A particle in a polyomino of 20 squares

· · · A · ·
· · B C · ·
D E · F G H
I J K L M ·
N O P Q R ·
· S · · T ·

A to T are unit squares. Bound the lowest eigenvalue λ of the continuum −∇² in the lettered region, with ψ = 0 on its walls. How is the kinetic energy shared between the directions?

Bounds, including the ranges in percent, are rounded outwards (lower ones down, upper ones up). Gaps and those ranges come from the printed bounds.

Enlarging the region lowers λ, so the enclosing 6×6 box gives λ ≥ π²(1/36 + 1/36) ≥ 0.5483. Rounding it into a disc of the same area 20 also lowers it (Faber–Krahn), so λ ≥ 2.4048²π/20 ≥ 0.9084. Along a wall-to-wall chord of length ℓ, the kinetic energy is at least π²/ℓ² per unit probability. Summed over the axis-parallel chords through a point, 1/ℓ² is 1/25 + 1/25 = 2/25 in L and Q; 1/25 + 1/16 = 41/400 in J, M, O and R; 1/25 + 1/9 = 34/225 in F, I and N; 1/16 + 1/9 = 25/144 in G; 1/25 + 1/4 = 29/100 in C, K and P; 1/16 + 1/4 = 5/16 in E; and no less in A, B, D, H, S and T. So λ ≥ 2π²/25 ≥ 0.7895.

The inscribed 5×2 rectangle IJKLMNOPQR gives λ ≤ 29π²/100 ≤ 2.863. A better trial state mixes the normalized ground states of four rectangles, each extended by zero: u₁ on IJKLMNOPQR (5×2, level 2.863), u₂ on DEIJNO (2×3, level 3.565), u₃ on FGLMQR (2×3, level 3.565) and u₄ on EJOS (1×4, level 10.49). Where they overlap, (∫uᵢuⱼ, ∫∇uᵢ·∇uⱼ) is (0.369, 0.551) for u₁u₂ and u₁u₃; (0.387, 0.392) for u₁u₄; (0.534, 1.65) for u₂u₄. These are rounded to the safe side, and ψ = 10u₁ + 4u₂ + 4u₃ + u₄ has ∫ψ² ≥ 204.052 and ∫|∇ψ|² ≤ 520.07, so λ ≤ 2.549.

Hersch's method gives each shared edge its own number p, and adds p∫ψ² over that edge to the energy on one side and −p∫ψ² on the other, which changes nothing in total. Each square then separates into intervals with these Robin coefficients at their ends (∞ at walls), and λ is at least the lowest square's level. The table gives each interval's two coefficients and its ground state, with rounded constants and coordinates measured within the square, and adds up the exact levels, each rounded down.

square | x ends: ground state | y ends: ground state | level ≥
A | (∞, ∞): sin(πx) | (−2.8, ∞): sinh(2.78(1−y)) | 9.869 − 7.720 = 2.149
B | (∞, −2.8): sinh(2.78x) | (∞, ∞): sin(πy) | −7.720 + 9.869 = 2.149
C | (2.8, ∞): sin(2.43(1−x)) | (−1.9, 2.8): sinh(1.88(1−y) + 0.82) | 5.892 − 3.546 = 2.346
D | (∞, −0.5): sin(1.17x) | (−0.7, ∞): sin(0.921(1−y)) | 1.358 + 0.847 = 2.205
E | (0.5, ∞): sin(1.84(1−x)) | (−1.4, ∞): sinh(1.14(1−y)) | 3.373 − 1.301 = 2.072
F | (∞, 0.6): sin(1.88x) | (−1.2, 1.9): sinh(1.14(1−y) + 0.69) | 3.533 − 1.301 = 2.232
G | (−0.6, 2.8): sin(0.545(1−x) + 0.19) | (−0.3, ∞): sin(1.35(1−y)) | 0.297 + 1.829 = 2.126
H | (−2.8, ∞): sinh(2.78(1−x)) | (∞, ∞): sin(πy) | −7.720 + 9.869 = 2.149
I | (∞, −0.5): sin(1.17x) | (0.2, 0.7): cos(0.889y − 0.22) | 1.358 + 0.789 = 2.147
J | (0.5, 0.4): cos(0.914x − 0.50) | (0.2, 1.4): cos(1.09y − 0.18) | 0.834 + 1.189 = 2.023
K | (−0.4, −0.4): cosh(0.925x − 0.46) | (0.2, ∞): sin(1.69(1−y)) | −0.857 + 2.851 = 1.994
L | (0.4, 0.5): cos(0.914x − 0.41) | (0.3, 1.2): cos(1.10y − 0.27) | 0.834 + 1.203 = 2.037
M | (−0.5, ∞): sin(1.17(1−x)) | (0.4, 0.3): cos(0.812y − 0.46) | 1.358 + 0.659 = 2.017
N | (∞, −1): x | (∞, −0.2): sin(1.43y) | 2.050
O | (1, 0.2): cos(0.990x − 0.79) | (2.8, −0.2): sin(1.03y + 0.35) | 0.979 + 1.054 = 2.033
P | (−0.2, 0.2): exp(−0.2x) | (∞, −0.2): sin(1.43y) | −0.040 + 2.050 = 2.010
Q | (−0.2, 0.5): cos(0.426x + 0.44) | (∞, −0.3): sin(1.35y) | 0.181 + 1.829 = 2.010
R | (−0.5, ∞): sin(1.17(1−x)) | (2.8, −0.4): sin(0.834y + 0.29) | 1.358 + 0.695 = 2.053
S | (∞, ∞): sin(πx) | (∞, −2.8): sinh(2.78y) | 9.869 − 7.720 = 2.149
T | (∞, ∞): sin(πx) | (∞, −2.8): sinh(2.78y) | 9.869 − 7.720 = 2.149

Hence λ ≥ 1.994, set by K. Subdividing tightens this. Each row below uses the optimal p on its grid for the lower bound, and Rayleigh–Ritz with piecewise biquadratic functions for the upper one. Graded parts grow as 1:3:5:… from both ends.

parts per side | numbers p | functions | lower | upper | gap/upper | time
1 | 25 | 51 | 2.042 | 2.253 | 9.4% | 7 ms
2 equal | 130 | 261 | 2.114 | 2.228 | 5.1% | 20 ms
4 equal | 580 | 1161 | 2.165 | 2.219 | 2.4% | 60 ms
8 equal | 2440 | 4881 | 2.191 | 2.215 | 1.1% | 0.3 s
8 graded | 2440 | 4881 | 2.201 | 2.213 | 0.54% | 0.3 s
16 graded | 10000 | 20001 | 2.2091 | 2.2126 | 0.16% | 1.0 s

The certificate's 1.994 closes 83% of the gap between Faber–Krahn's 0.9084 and the upper bound 2.2126.

Let T be the ground state's kinetic energy along the x axis. Multiplying that term by t is the same as dividing lengths along the axis by √t, and the new level is at most 2.2126 + (t − 1)T.

t | lower | upper | hence
0.25 | 1.3539 | 1.3580 | T ≤ 1.15
0.64 | 1.9013 | 1.9066 | T ≤ 0.865
0.81 | 2.0579 | 2.0636 | T ≤ 0.815
1.21 | 2.3509 | 2.3568 | T ≥ 0.658
1.44 | 2.4929 | 2.4989 | T ≥ 0.637
4 | 3.7258 | 3.7316 | T ≥ 0.504

With 2.2091 ≤ λ ≤ 2.2126, T is 29% to 37% of λ along x (the best trial state has 33.0%).